Bounds on the magnetization curve of the mixed-spin (1, 1/2) Heisenberg antiferromagnet on the Lieb lattice

Spins 1 (A sites) and 1/2 (B sites) sit on the infinite Lieb lattice (a square lattice with an extra site on every bond). Its 2D cell has three sites (A, B1, B2), and B1(0,1) is B1 shifted by (0,1) cells. Each cell's four bonds are equivalent, with J = 1: A–B1, A–B1(0,1), A–B2, A–B2(1,0).
H = Σ J Sᵢ·Sⱼ − h Σ Sᶻᵢ counts each bond once, with ħ = 1. Bound the ground-state energy per site e at every h ≥ 0, and the field h* at which all spins become polarized.

Decimal bounds and ranges are rounded outwards (lower ends down, upper ends up). Gaps and the trial energy's size come from the rounded bounds.

Let c be the mean of ⟨S·S⟩ over the bonds, and m that of ⟨Sᶻ⟩, which by site letter is m = (1/3)m(A) + (2/3)m(B). Then e = (4/3)c − hm. A piece with total spin T has Tᶻ ≤ T, so any rising line under its levels, plotted against T, is an operator inequality in Tᶻ. Averaged over the piece's symmetry copies, it holds for these means in any state. S₁, S₂, … are a piece's spins as listed, and a sum of spins shares its letter with its quantum number.

The bond B1–A has levels −1, 1/2 at T = 1/2, 3/2, so c ≥ max[−1, (3/2)m(A) + (3/2)m(B) − 7/4].
(a) On the two-arm star {B1, A, A(0,−1)}, K = S₂+S₃ and T = S₁+K give S₁·K = (1/2)T(T+1) − (1/2)K(K+1) − 3/8. Its lowest level for each T is −1, −3/2, 1 at T = 1/2, 3/2, 5/2, and Tᶻ averages to 2m(A) + m(B). So
  2c ≥ max[−3/2, 5m(A) + (5/2)m(B) − 21/4].

Minimizing e under these, with c ≤ 1/2, |m(A)| ≤ 1 and |m(B)| ≤ 1/2, gives a broken line:
h | optimal c | optimal m(A), m(B) | e ≥
0 to 6 | −3/4 | 1/6, 1/2 | −1 − (7/18)h
above 6 | 1/2 | 1, 1/2 | 2/3 − (2/3)h
As e is concave in h, and its slope is at least −2/3, only the corners need proof, each by a positive combination of the inequalities:
  h = 0: e = (4/3)c ≥ −1
  h = 6: e = 2(−m(B)) + (2/3)(2c − 3m(A) − 3m(B)) ≥ −1 − 7/3 = −10/3

Trial states give upper bounds. In the cone state the spins have azimuth 0° at A, 180° at B1, 180° at B2 in every cell, and one polar angle θ. So e ≤ −(2/3) sin²θ + (2/3) cos²θ − (2/3)h cos θ, which is least at cos θ = (1/4)h, up to 1.
State 1 has A down and the rest up: c = −1/2 and m = 0, so e ≤ −2/3.
State 2 has all spins up: c = 1/2 and m = 2/3, so e ≤ 2/3 − (2/3)h.

The pieces are added one at a time below. Gaps are relative to 0.666, the size of the trial energy at h = 0. The last column is what the inequalities allow once e is at most the trial energy, before that is rounded.
h | e ≥ from bonds | with (a) | e ≤ | gap | m over its saturated value
0 | −1.334 | −1.000 | −0.666 (state 1) | 50% | ≤ 0.67
1 | −1.667 | −1.389 | −0.750 (cone) | 96% | ≤ 0.78
2 | −2.000 | −1.778 | −1.000 (cone) | 117% | ≤ 0.88
3 | −2.334 | −2.167 | −1.416 (cone) | 113% | 0.20 to 0.96
4 | −2.667 | −2.556 | −2.000 (state 2) | 83% | 0.37 to 1.00
5 | −3.000 | −2.945 | −2.666 (state 2) | 42% | 0.50 to 1.00

Above h = 6 the lower bound equals the polarized state's energy, so h* ≤ 6. The cone is lower than that state up to h = 4. So 4.000 ≤ h* ≤ 6.000.